Lower bounds from smaller clusters, for a negative biexciton with hole mass 8 and electron mass 1 in a plane

Five point charges move in a continuous plane, with H = Σ pᵢ²/2mᵢ + Σᵢ<ⱼ qᵢqⱼ/rᵢⱼ and ħ = 1. Particles 1 to 5 have charges +1, +1, −1, −1, −1 and masses 8, 8, 1, 1, 1. E is the bottom of the spectrum, at zero total momentum. No exclusion principle is imposed, as if identical particles were bosons or all had different internal states. Labels such as 13 name groups of particles. Bound E by splitting H.

Bounds are rounded outwards (lower ones down, upper ones up). Gaps, and percentages of them, come from the printed numbers.

If H is split into pieces, E is at least the sum of their ground energies. An attraction −g/r with kinetic energy νk²/2, where the momentum k is conjugate to the separation, has the ground energy −2g²/ν. An isolated pair has ν = 1/mᵢ + 1/mⱼ:
attracting pairs | g | ν | energy alone
13, 14, 15, 23, 24, 25 | 1 | 1.125 | −16/9

Drop the repulsions (12, 34, 35, 45) and divide each particle's kinetic energy equally among its attractions. Rounded down, the pairs get ν₁₃ = ν₁₄ = ν₁₅ = ν₂₃ = ν₂₄ = ν₂₅ = 13/24, so E ≥ −2[6 × 1/(13/24)] ≥ −22.154. Tuning the shares was found to gain under 1%.

At zero total momentum p₁ can be eliminated, and any combination Σcₙpₙ with cⱼ − cᵢ = 1 (and c₁ = 0) is conjugate to the separation of i and j. A semidefinite program picks
k₁₃ = 0.246p₂ + p₃ + 0.148p₄ + 0.148p₅, ν₁₃ = 0.688
k₁₄ = 0.246p₂ + 0.148p₃ + p₄ + 0.148p₅, ν₁₄ = 0.688
k₁₅ = 0.246p₂ + 0.148p₃ + 0.148p₄ + p₅, ν₁₅ = 0.688
k₂₃ = −0.246p₂ + 0.754p₃ − 0.097p₄ − 0.097p₅, ν₂₃ = 0.688
k₂₄ = −0.246p₂ − 0.097p₃ + 0.754p₄ − 0.097p₅, ν₂₄ = 0.688
k₂₅ = −0.246p₂ − 0.097p₃ − 0.097p₄ + 0.754p₅, ν₂₅ = 0.688
To three decimals, Σνk² is 0.25p₂² + 1.122p₃² + 1.122p₄² + 1.122p₅² + 0.249p₂·p₃ + 0.249p₂·p₄ + 0.249p₂·p₅ + 0.249p₃·p₄ + 0.249p₃·p₅ + 0.249p₄·p₅, and twice the kinetic energy is 0.25p₂² + 1.125p₃² + 1.125p₄² + 1.125p₅² + 0.25p₂·p₃ + 0.25p₂·p₄ + 0.25p₂·p₅ + 0.25p₃·p₄ + 0.25p₃·p₅ + 0.25p₄·p₅. Unrounded, the latter minus the former is positive semidefinite. So E ≥ −2[6 × 1/0.688] ≥ −17.442.

A triple can also keep part of a repulsion. Each takes a positive part of the kinetic form, which fixes its three ν (rounded here, with their shares of the isolated values; the rest of each is spent in triples that lack that pair). Its energy is at least inf (hφ)/φ for its Hamiltonian h and any φ > 0 (Barta). Here log φ is a polynomial of 255 terms in compactified distances, and Bernstein expansions verify the infimum. With optimized shares:
134 (and likewise 135, 145, 234, 235, 245): potential −0.39/r₁₃ − 0.39/r₁₄ + 0.5/r₃₄, with ν₁₃ = 0.2975 (26%), ν₁₄ = 0.2975 (26%), ν₃₄ = 0.1515 (7.6%). Its pair 13 alone would have −1.023, and the triple is above −1.0382.
123 (and likewise 124, 125): potential −0.22/r₁₃ − 0.22/r₂₃ + (1/3)/r₁₂, with ν₁₃ = 0.2237 (20%), ν₂₃ = 0.2237 (20%), ν₁₂ = 0.0007 (0.28%). Its pair 13 alone would have −0.4327, and the triple is above −0.4360.
So E ≥ −6 × 1.0382 − 3 × 0.4360 ≥ −7.538.

From above, 300 correlated Gaussians give E ≤ −4.604, in ball arithmetic. Relative to that energy:
pieces | E ≥ | gap | seconds
pairs, equal shares | −22.154 | 381% | –
pairs, mixed momenta | −17.442 | 279% | 0.02
triples | −7.538 | 64% | 49
Thus −7.538 ≤ E ≤ −4.604, from the row for triples. Triples close 77% of the gap that pairs leave.

The rest is uncertified. The triples' own trial energies add up to −7.435, so up to about 3.5% of their gap comes from bounding them, and the rest from the splitting. With the repulsions dropped, the best triples would give about −16.3. In the Gaussian state the repulsion is 1.87 (12) and 4.17 (34, 35, 45), or 47% of the pairs' gap of 12.838. Each triple's mean in that state exceeds its bound. The last column is the loss, relative to |E|, of the best splitting without that triple and its copies.
triple | mean | excess, over all copies | loss without it
134 (×6) | −0.6658 | 2.2344 | 84%
123 (×3) | −0.2030 | 0.6990 | 41%

The relaxations' optimal ⟨1/r⟩, beside the Gaussian state's:
pairs | coupling | pairs' optimum | triples' optimum | Gaussians
12 | +1 | dropped | 0.93 | 1.87
13, 14, 15, 23, 24, 25 | −1 | 5.81 | 2.7 | 2.54
34, 35, 45 | +1 | dropped | 0.083 | 1.39